A lower bound worked in full for FAlN with N–Al–F at 90°, (3e, 3o)

The model geometry is linear, with these bond lengths in Å: Al–N 1.74; Al–F 1.65. From there the angle N–Al–F is set to 90°. H is the Coulomb Hamiltonian of 3 electrons in the 3 natural orbitals of a ²A′ CASSCF/def2-SVP solution, with 13 inner orbitals (11 a′, 2 a″) kept full.

Orbitals (Cs labels; main atomic weights; outer means beyond the valence shells):
1 (a″): π(Al–N); N 2p 86%, Al 3p 12%
2 (a′): N 2p
3 (a″): partly outer N p

With E_pq = Σ_σ a†_pσ a_qσ, and leaving out the constant energy of the nuclei and inner orbitals, H = Σ h_pq E_pq + ½ Σ (pq|rs)(E_pq E_rs − δ_qr E_ps). The integrals below, rounded to whole millihartrees (mEh), define this finite model, whose lower bounds say nothing about the continuum. Those not related to them by permutation symmetry are zero.
h₁₁ = −1508, h₂₂ = −1566, h₃₃ = −779, h₁₃ = −339
(11|11) = 575, (22|22) = 654, (33|33) = 449, (11|22) = 552, (11|33) = 485, (22|33) = 472
(12|12) = 29, (13|13) = 135, (23|23) = 14
(11|13) = 168, (12|23) = 14, (13|22) = 173, (13|33) = 128

Enclose its lowest doublet energy E by a trial state and a certificate short enough to check.

Energy bounds are rounded outwards (lower ones down, upper ones up), and floors on eigenvalues and the certificate's constant are rounded down. Gaps come from the printed energies.

The determinant Φ with occupations |210⟩ has E₀ = 2h₁₁ + h₂₂ + (11|11) + 2(11|22) − (12|12) = −2932. These orthogonal functions have its spin:
E₃₁²Φ/2, with coupling to Φ (13|13) = 135, lies −2h₁₁ + 2h₃₃ − (11|11) + (33|33) − 2(11|22) + 2(22|33) + (12|12) − (23|23) = 1187 above it
E₃₂E₂₁Φ, with squared norm 2 and coupling to Φ h₁₃ + (11|13) + (12|23) + (13|22) = 16
On Φ and these, H − E₀ has the lower triangle [0; 135, 1187; 16, −66, 1040]. The coefficients 1, −0.11, −0.02 give E ≤ −2932 − 15.8517/1.0129 ≤ −2947.64. Full CI, which is numerically exact, gives E ≤ −2947.893, so the correlation energy E₀ − E is 15.893 mEh.

On 3 electrons, H is a sum over pairs of K = (h + h′)/2 + v, where h and h′ act on the pair's two electrons and v is their repulsion. A doublet has on average 1.5 singlet and 1.5 triplet pairs. Each costs at least K's lowest eigenvalue for its spin (the D condition). The normalized pair 11 has 2×(−1508)/2 + 575 = −933.0, and 12 has (−1508 − 1566)/2 + 552 ± 29. Here are K's blocks, as rounded lower triangles, each with a floor on its eigenvalues that was proved by exact elimination.
Singlet 11, 13, 22, 33: [−933.0; −2.1, −523.5; 29.0, 19.8, −912.0; 135.0, −58.7, 14.0, −330.0] ≥ −972.7
Singlet 12, 23: [−956.0; 17.5, −686.5] ≥ −957.2
Triplet 12, 23: [−1014.0; 10.5, −714.5] ≥ −1014.4
Triplet 13: −793.5
So E ≥ −1.5×972.7 − 1.5×1014.4 ≥ −2980.7, a gap of 206% of the correlation energy.

Holes give the Q condition. The full shell has the Fock elements F₁₁ = −1508 + 575 + 2×552 − 29 + 2×485 − 135 = 977, F₂₂ = −1566 + 654 + 2×552 − 29 + 2×472 − 14 = 1093, F₃₃ = −779 + 449 + 2×485 − 135 + 2×472 − 14 = 1435 and F₁₃ = 289, and the energy tr(h + F) = −348. Its 3 holes have −F for h and the same repulsion, and form 1.5 singlet and 1.5 triplet pairs.
Singlet 11, 13, 22, 33: [−402.0; 33.2, −586.0; 29.0, 19.8, −439.0; 135.0, −23.3, 14.0, −986.0] ≥ −1018.0
Singlet 12, 23: [−454.0; 42.5, −778.0] ≥ −783.5
Triplet 12, 23: [−512.0; −14.5, −806.0] ≥ −806.8
Triplet 13: −856.0
So E ≥ −348 − 1.5×1018.0 − 1.5×856.0 = −3159.0, a gap of 1328%.

Subtracting squares first does better. Let γ_pq = ⟨E_pq⟩ and Γ_pq,rs = Σ_στ ⟨a†_pσ a†_qτ a_sτ a_rσ⟩ = Γ_qp,sr = Γ_rs,pq in a real state, so that ⟨H⟩ = Σ h_pq γ_pq + ½ Σ (pr|qs) Γ_pq,rs. ‖B‖² is ⟨B†B⟩ summed over any spin components, P†_pq = a†_p↑a†_q↓ + a†_q↑a†_p↓ (one term if p = q), and σ_pq = a†_p σ a_q with Pauli's matrices.
s₁ = ‖σ₁₃ − 0.11σ₃₁ − 0.04σ₂₂ − 0.01σ₁₁‖² = 0.0366γ₁₁ + 0.0048γ₂₂ + 3γ₃₃ − 0.06γ₁₃ − 0.0003Γ₁₁,₁₁ − 0.0008Γ₁₂,₁₂ − 0.0016Γ₁₂,₂₁ − 2.0242Γ₁₃,₁₃ − 1.0121Γ₁₃,₃₁ − 0.0048Γ₂₂,₂₂ + 0.0534Γ₁₁,₁₃ + 0.66Γ₁₁,₃₃ + 0.1424Γ₁₂,₂₃ + 0.0712Γ₁₂,₃₂
s₂ = ‖P†₂₂ + 0.29P†₁₁ + 0.03P†₃₃‖² = 1.085 − 0.0841γ₁₁ − γ₂₂ − 0.0009γ₃₃ + 0.04205Γ₁₁,₁₁ + 0.5Γ₂₂,₂₂ + 0.00045Γ₃₃,₃₃ + 0.29Γ₁₁,₂₂ + 0.0087Γ₁₁,₃₃ + 0.03Γ₂₂,₃₃
s₃ = ‖P†₁₂‖² = 2 − γ₁₁ − γ₂₂ + Γ₁₂,₁₂ + Γ₁₂,₂₁

In ⟨H⟩ − 191.7s₁ − 79.8s₂ − 13.2s₃, these coefficients change:
constant: −1.085×79.8 − 2×13.2 ≥ −112.99
γ₁₁: −1508 − 0.0366×191.7 + 0.0841×79.8 + 13.2 ≈ −1495.11
γ₂₂: −1566 − 0.0048×191.7 + 79.8 + 13.2 ≈ −1473.92
γ₃₃: −779 − 3×191.7 + 0.0009×79.8 ≈ −1354.03
γ₁₃: −678 + 0.06×191.7 ≈ −666.5
Γ₁₁,₁₁: 287.5 + 0.0003×191.7 − 0.04205×79.8 ≈ 284.2
Γ₁₂,₁₂: 552 + 0.0008×191.7 − 13.2 ≈ 538.95
Γ₁₂,₂₁: 29 + 0.0016×191.7 − 13.2 ≈ 16.11
Γ₁₃,₁₃: 485 + 2.0242×191.7 ≈ 873.04
Γ₁₃,₃₁: 135 + 1.0121×191.7 ≈ 329.02
Γ₂₂,₂₂: 327 + 0.0048×191.7 − 0.5×79.8 ≈ 288.02
Γ₃₃,₃₃: 224.5 − 0.00045×79.8 ≈ 224.46
Γ₁₁,₁₃: 336 − 0.0534×191.7 ≈ 325.76
Γ₁₁,₂₂: 29 − 0.29×79.8 ≈ 5.86
Γ₁₁,₃₃: 135 − 0.66×191.7 − 0.0087×79.8 ≈ 7.78
Γ₁₂,₂₃: 28 − 0.1424×191.7 ≈ 0.7
Γ₁₂,₃₂: 346 − 0.0712×191.7 ≈ 332.35
Γ₂₂,₃₃: 14 − 0.03×79.8 ≈ 11.61
Sharing each, unrounded, among its equal moments gives new integrals, and a new K.
Singlet 11, 13, 22, 33: [−926.70; −5.29, −222.51; 5.86, 19.80, −897.88; 7.78, −54.62, 11.61, −905.10] ≥ −929.51
Singlet 12, 23: [−929.45; −0.10, −927.97] ≥ −929.46
Triplet 12, 23: [−961.67; 0.80, −955.97] ≥ −961.79
Triplet 13: at least −880.55
So E ≥ −112.99 − 1.5×929.51 − 1.5×961.79 = −2949.94, a gap of 13%, and with the short trial state −2949.94 ≤ E ≤ −2947.64.

What each square buys, with the weights optimized afresh each time:
square | E ≥ with those up to it | E ≥ with all but it
s₁ | −2965.2 | −2963.2
s₂ | −2960.2 | −2965.2
s₃ | −2949.9 | −2960.2

A semidefinite program over all squares of aa, a†a† and a†a (DQG) certifies −2948.226 (a gap of 2.1%, in 0.02 s). Adding T1 and T2′, the sums of two squares of cubic operators whose three-electron terms cancel, gives −2947.894 (exact but for rounding).